Temple's bound for LiH₂⁴⁺ as a bent triatomic

Nuclei 1–3, of charges 1, 3, 1, are fixed in the xy plane with R₁₂ = 2, R₂₃ = 2 and an angle of 150° at 2, which the x axis bisects. An electron in ℝ³, at distances r₁, r₂, r₃ from them, has H = −½Δ − 1/r₁ − 3/r₂ − 1/r₃ in atomic units. We enclose its ground energy E from a trial function's mean ⟨H⟩ and variance σ².

Bounds are rounded outwards (lower ones down, upper ones up), and gaps come from the printed numbers. Each basis's ⟨H⟩ and Eckart's numerator are rounded up, and ρ and Eckart's denominator down.

The point group C₂v makes the sites within {1,3} equivalent. The distances, which the sums use unrounded, are
site | to 1 | to 2 | to 3 | others' charge/distance, summed | ⟨H⟩ in its 1s orbital
1 | 0 | 2 | 3.86 | 1.76 | −2.18
2 | 2 | 0 | 2 | 1.00 | −5.50

The ground state has no node, so the group leaves it unchanged, and all trial functions below are invariant too. If ρ is at most the next level of that symmetry, then ⟨(H−E)(H−ρ)⟩ ≥ 0, so E ≥ ⟨H⟩ − σ²/(ρ − ⟨H⟩) once ⟨H⟩ < ρ. Birman–Schwinger with N Sturmian shells on each of the 3 sites and a bounded tail certifies these floors under the first three such levels:
N | lowest | second | third | time
2 | −6.73 | −2.86 | −2.37 | 30 ms
4 | −5.86 | −2.39 | −2.02 | 30 ms
6 | −5.65 | −2.31 | −1.98 | 40 ms
8 | −5.58 | −2.28 | −1.97 | 0.1 s
12 | −5.54 | −2.26 | −1.97 | 0.6 s
17 | −5.514 | −2.254 | −1.961 | 5.8 s
So take ρ = −2.26.

As a first trial function u, add up
2e^(−0.8r₂²) + 10e^(−4r₂²) + 8e^(−25r₂²).
With T = −½Δ and V = T − H, normalized u has ⟨T⟩ = 4.67, ⟨V⟩ = 10.12, ‖Tu‖² = 77.6, 2⟨Tu,Vu⟩ = 204.1 and ⟨V²⟩ = 176.6. So ⟨H⟩ is in [−5.45, −5.44] and σ² = ‖Hu‖² − ⟨H⟩² ≈ 77.6 − 204.1 + 176.6 − 29.6, from unrounded integrals, is at most 20.6, which gives E ≥ −5.45 − 20.6/3.18 ≥ −12.0.

Now give each site Gaussians with exponents 0.2×2.5ʲ, j = 0–31 for s, 1–10 for p, 1–6 for d and 2–4 for f, and keep their combinations of that symmetry; the interval integrals take 3.2 s. Temple uses the Ritz vector, and Lehmann's bound is Temple's maximized over the basis, which grows in j or in angular momentum, whichever gives the smaller σ². The split is the percentage of σ² within 0.04 of a site, from 0.04 to 0.4, and beyond 0.4 (uncertified).
basis | size | ⟨H⟩ | σ² ≤ | split | Temple | Lehmann | its gap/(−E)
s, j≤3 | 8 | −5.064 | 20.0 | 38/54/8 | −12.20 | −6.45 | 25%
s, j≤6 | 14 | −5.487 | 15.2 | 87/13/<1 | −10.20 | −6.21 | 13%
s, j≤10 | 22 | −5.500 | 3.06 | 99/1/<1 | −6.45 | −5.91 | 7.5%
s, j≤15 | 32 | −5.5002 | 0.325 | 99/<1/1 | −5.601 | −5.588 | 1.6%
s, j≤20 | 42 | −5.5002 | 0.0375 | 87/1/12 | −5.512 | −5.512 | 0.21%
s, j≤25 | 52 | −5.50024 | 0.00815 | 41/5/54 | −5.5028 | −5.5026 | 0.043%
s, j≤31 | 64 | −5.50024 | 0.00509 | 5/8/87 | −5.5019 | −5.5016 | 0.025%
sp, j≤31 | 94 | −5.500868 | 0.00238 | 12/8/80 | −5.50161 | −5.50145 | 0.011%
spd, j≤31 | 124 | −5.501056 | 0.000524 | 42/7/51 | −5.50122 | −5.50121 | 0.0028%
spdf, j≤31 | 142 | −5.501061 | 0.000457 | 48/7/45 | −5.50121 | −5.50120 | 0.0025%
In the last row Temple's bound is 0.000457/3.24 ≈ 0.00014 under ⟨H⟩, and beats the Sturmian floor −5.514.

Raising the top exponent from 1907 to 186265 divides σ² by 9.4 and lifts Temple's bound by 0.85, while the unrounded ⟨H⟩ moves by 6×10⁻⁵. A missing cusp costs variance in proportion to (charge × ψ)² at the site. The best ψ has |ψ| = 0.016 at {1,3} and |ψ| = 2.9 at {2}, which, counting every site, predicts shares of <1% and 100%; within 0.04 of the sites, the row s, j≤10 has <1% and 100%. In the row s, j≤3, Lehmann's vector cuts Temple's error, measured from −5.501061, 7.1-fold although only 20% of it is the wanted state; 67% is the last row's second Ritz state, at −2.25.

Leaving out some of the 142 functions moves the two unrounded bounds as follows:
left out | ⟨H⟩ rises by | Lehmann falls by
j>10 | 6.1×10⁻⁵ | 0.14
exponents up to 0.5 | 0.0023 | 0.00075
p | 0.00034 | 0.00012
d | 0.00018 | 0.00023
f | 5.0×10⁻⁶ | 1.3×10⁻⁵
those on {1,3} | 9.9×10⁻⁵ | 0.00010
those on {2} | 2.0 | 0.66

With ρ = −2.86 from N = 2, Temple's last gap would be 0.00017 in place of 0.00014. Lehmann's method with two levels under ρ = −1.97 gives E ≥ −5.50119. Its floor for the second level of this symmetry, with the second Ritz value, puts that level in [−2.2521, −2.2480], which is [3.2489, 3.2532] above E. By Eckart's inequality, at most (⟨H⟩ − E)/(ρ − E) ≤ 0.00013/3.24 ≤ 4.1×10⁻⁵ of the last Ritz vector's squared norm lies outside the true state. Altogether −5.50119 ≤ E ≤ −5.501061.